Exactly solvable pieces for the spin-1 Heisenberg model on a six-coordinated tetragonal net, J = (1, 1/2)

Spins 1 sit on an infinite six-coordinated tetragonal net. Its 3D cell has two sites (A1, A2), and A1(0,0,1) is A1 shifted by (0,0,1) cells. Each cell's six bonds form two symmetry classes:
class 1, J₁ = 1: A1–A1(0,0,1), A2–A2(0,0,1) (making chains)
class 2, J₂ = 1/2: A1–A2, A1–A2(−1,0,−1), A1–A2(0,1,−1), A1–A2(−1,1,1) (making separate nets)
H = Σ J Sᵢ·Sⱼ counts each bond once, with ħ = 1. Bound the ground-state energy per site, e.

Decimal bounds are rounded outwards (lower ones down, upper ones up). Gaps and percentages come from the printed numbers.

Let cₖ be the mean of ⟨S·S⟩ over class k. The classes have 1 and 2 bonds per site, so e = c₁ + c₂. An operator inequality on a small piece, averaged over its symmetry copies, constrains c₁ and c₂ in any state. Minimizing e under such constraints gives a lower bound. A piece's sites are numbered as listed, and a sum of spins shares its letter with its quantum number.

Single bonds allow −2 ≤ c₁, c₂ ≤ 1, so e ≥ −4, with the optimum c = (−2, −2).

Stars.
(a) On the four-arm star {A1, A2, A1(0,0,1), A1(0,0,−1), A2(−1,0,−1)}, K = S₂+S₃+S₄+S₅ and T = S₁+K give S₁·K = (1/2)T(T+1) − (1/2)K(K+1) − 1, with minimum −5 at (K, T) = (4, 3) (next −4 at (3, 2), then −3 at (2, 1)). Its bonds 1–3, 1–4 (class 1) and 1–2, 1–5 (class 2) give 2c₁ + 2c₂ ≥ −5, which the last optimum's −8 violates.
By (a), e = (1/2)(2c₁ + 2c₂) ≥ −5/2, now at c = (−3/2, −1).

Complete multipartite pieces.
(b) On the square {A1, A2(−1,0,0), A1(0,0,1), A2(−1,0,−1)} (opposite corners first), K = S₁+S₂, L = S₃+S₄ and T = K+L give K·L = (1/2)T(T+1) − (1/2)L(L+1) − (1/2)K(K+1), with minimum −6 at (K, L, T) = (2, 2, 0) (next −5 at (2, 2, 1)). Its bonds 1–3, 2–4 (class 1) and 1–4, 2–3 (class 2) give 2c₁ + 2c₂ ≥ −6, which the last optimum's −5 satisfies.
They gain nothing, as c = (−3/2, −1) still satisfies the one inequality kept for these pieces.

Trial states give upper bounds.
Point the spins in a plane, with A1 at 0°, A2 at 150°, and turn them by 100°, 260° and 200° per cell along the three axes. Then c₁ = cos 160° and c₂ = cos 150°, so e ≤ −1.8057.
Put the whole cell up, reversing with each step along the third axis. Then 2 of 2 and 3 of 4 bonds are antiparallel, so c = (−1, −1/2) and e ≤ −3/2 = −1.5.
On each antiparallel bond, with i up and j down, now apply exp(−2iθ SˣᵢSʸⱼ), and write s = sin θ, u = cos θ. These gates commute, and a partner of spin S shortens a site's mean spin by u^(2S). Summing 2S over a site's partners gives m = 10. With g = uᵐ⁻¹, a gated bond's ⟨S·S⟩ is multiplied by gᵢgⱼ + s(gᵢ + gⱼ), and any other's by u^(2S) for each partner that its ends don't share:
  c₁ = −u¹⁸ − 2su⁹
  c₂ = −(3/4)u¹⁸ + (1/4)u²⁰ − (3/2)su⁹
At s = 0.12, c ≈ (−1.10245, −0.61060) and e ≤ −1.7130.

Each row keeps the pieces above it, except in the last column. Gaps run from the exact fractions above to the −1.8057 of the coplanar state, relative to its magnitude.
pieces added | inequalities kept for these pieces (the strongest for each left side) | e ≥ | gap | e ≥ from these and single bonds
single bonds | 4 | −4.0000 | 122% | −4.0000
stars | 6 | −2.5000 | 38% | −2.5000
complete multipartite pieces | 1 | −2.5000 | 38% | −3.0000
The last column also rests on:
  for complete multipartite pieces, e = (1/2)(2c₁ + 2c₂) ≥ −3
Of the inequalities kept in all rows together, five aren't printed above, as no bound in the table needs them.

So −2.5000 ≤ e ≤ −1.8057. With e ≤ −1.8057, the inequalities above force c₁ ≤ 0.195; c₂ ≤ 0.195.

Varying J₂ alone also uses:
  2c₁ ≥ −3, from equal weights on the two-arm star {A1, A1(0,0,1), A1(0,0,−1)}
  4c₂ ≥ −5, from equal weights on the four-arm star {A1, A2, A2(−1,0,−1), A2(0,1,−1), A2(−1,1,1)}
  2c₁ + 4c₂ ≥ −7, from equal weights on the six-arm star {A1, A2, A1(0,0,1), A1(0,0,−1), A2(−1,0,−1), A2(0,1,−1), A2(−1,1,1)}
The bound is then a broken line:
J₂ | optimal c | e ≥
0 to 1 | (−3/2, −1) | −3/2 − 2J₂
1 to 2 | (−1, −5/4) | −1 − (5/2)J₂